Torsional levels of 2-cyanophenol

Let φ be the C(also bonded to C and C)–C–O–H dihedral angle of 2-cyanophenol (SMILES N#Cc1ccccc1O). In cm⁻¹, on 2π-periodic functions,

H = −F d²/dφ² + V, F = 21.1, V = 1182 − 408 cos φ − 774 cos 2φ − 21 cos 3φ + 21 cos 4φ.

V was fitted to MP2/def2-TZVP energies along a relaxed scan (rms error under 0.5 cm⁻¹ before rounding), and F to the inverse reduced moment of inertia; the rounded numbers define H. Let E₀ < E₁ < … be the levels whose states are even in φ. Bound the ground level E₀ and the spacings above it, and find what they prove about the shape of 2-cyanophenol. All claims are about this model, not about experiment.

Bounds, including derived ones, the tabulated min U and any figure marked "at least", are rounded outwards (lower ones down, upper ones up). Percentages come from the printed numbers.

Between 0° and 180°, V peaks at 96° (1994.4). The well at 0° has V = 0.00 and V″ = 3357.0, so its harmonic quantum is √(2·21.1·3357.0) = 376.38 and its harmonic ground level 188.19. The well at 180° has V = 858.00 and V″ = 2163.0, so its harmonic quantum is √(2·21.1·2163.0) = 302.12 and its harmonic ground level 1009.06.

For any S(φ), Barta's inequality with exp S gives E₀ ≥ min U, where U = V − 21.1(S″ + S′²). A cosine series S makes U a polynomial in cos φ, whose minimum is checked by Sturm's theorem.

S = 8.72 cos φ gives U ≈ 379.795 − 224.008 cos φ + 28.205 cos 2φ − 21.000 cos 3φ + 21.000 cos 4φ, with the minimum 183.481 at 14°.

S = 9.233 cos φ − 0.125 cos 2φ gives a U with the minima 184.068 at 14° and 184.362 at 100°.

S = 9.042169 cos φ − 0.0045161 cos 2φ − 0.0317857 cos 3φ gives a U with the minima 184.372178 at 10° and 184.372198 at 32°.

cosines in S | best min U found | distance to the upper bound 184.373066, relative to the zero-point energy 184 | time
1 | 183.48 | 0.49% | 70 ms
2 | 184.06 | 0.17% | 100 ms
3 | 184.37217 | 0.00049% | 200 ms

Excited levels need another argument. Keep cos mφ for m ≤ M. Within the omitted waves H ≥ 21.1m², and only the first 4 of them couple back, so a finite matrix bounds every level from below. That floor passes E₂ only from m ≈ √(1006/21.1) = 6.9. The upper ends are Ritz values, and the results after this table use M = 20. Rows that would repeat the one above are left out.

M | E₀ | E₂ | time
4 | [99, 215] | [622, 1234] | 6 ms
8 | [184.28, 184.50] | [1005.538, 1005.577] | 8 ms
12 | [184.373057, 184.373092] | [1005.563643, 1005.563644] | 10 ms
16 | [184.373065, 184.373066] | [1005.563643, 1005.563644] | 10 ms

In this table Barta's bound with 3 cosines is passed at M = 12. The lowest harmonic level, 188.19, is too high by at least 3.8.

With E₁ in [887.0999, 887.1000], the spacing E₁ − E₀ is 702.72 to 702.73. The same truncation works in the other sector, where the bounds are subtracted before rounding. Among sin mφ, the lowest level is 360.41 to 360.42 above E₀. E₀ is about 1810.0 below the lowest peak, at 96°.

Which levels belong to the well at 180°? A Ritz vector's residual, over the certified distance to the neighbouring levels, bounds the error in any probability (Davis–Kahan), here by 3×10⁻⁷. The weights from 96° to 180°, with its symmetric images, are:

level | energy | weight
E₀ | [184.373065, 184.373066] | ≤ 0.001
E₁ | [887.0999, 887.1000] | ≤ 0.001
E₂ | [1005.563643, 1005.563644] | ≥ 0.999

So E₂ is the first of these levels to lie mostly in that range, and it is below the well's rim, 1994.4. That conformer of 2-cyanophenol is 821.19 to 821.20 cm⁻¹ above the ground level. Against the well at 0°, the minima alone would say 858.00, and the harmonic levels 820.87.

Gaps and ratios use the printed bounds unless stated. Intermediate decimals and uncertified values are each rounded from full precision.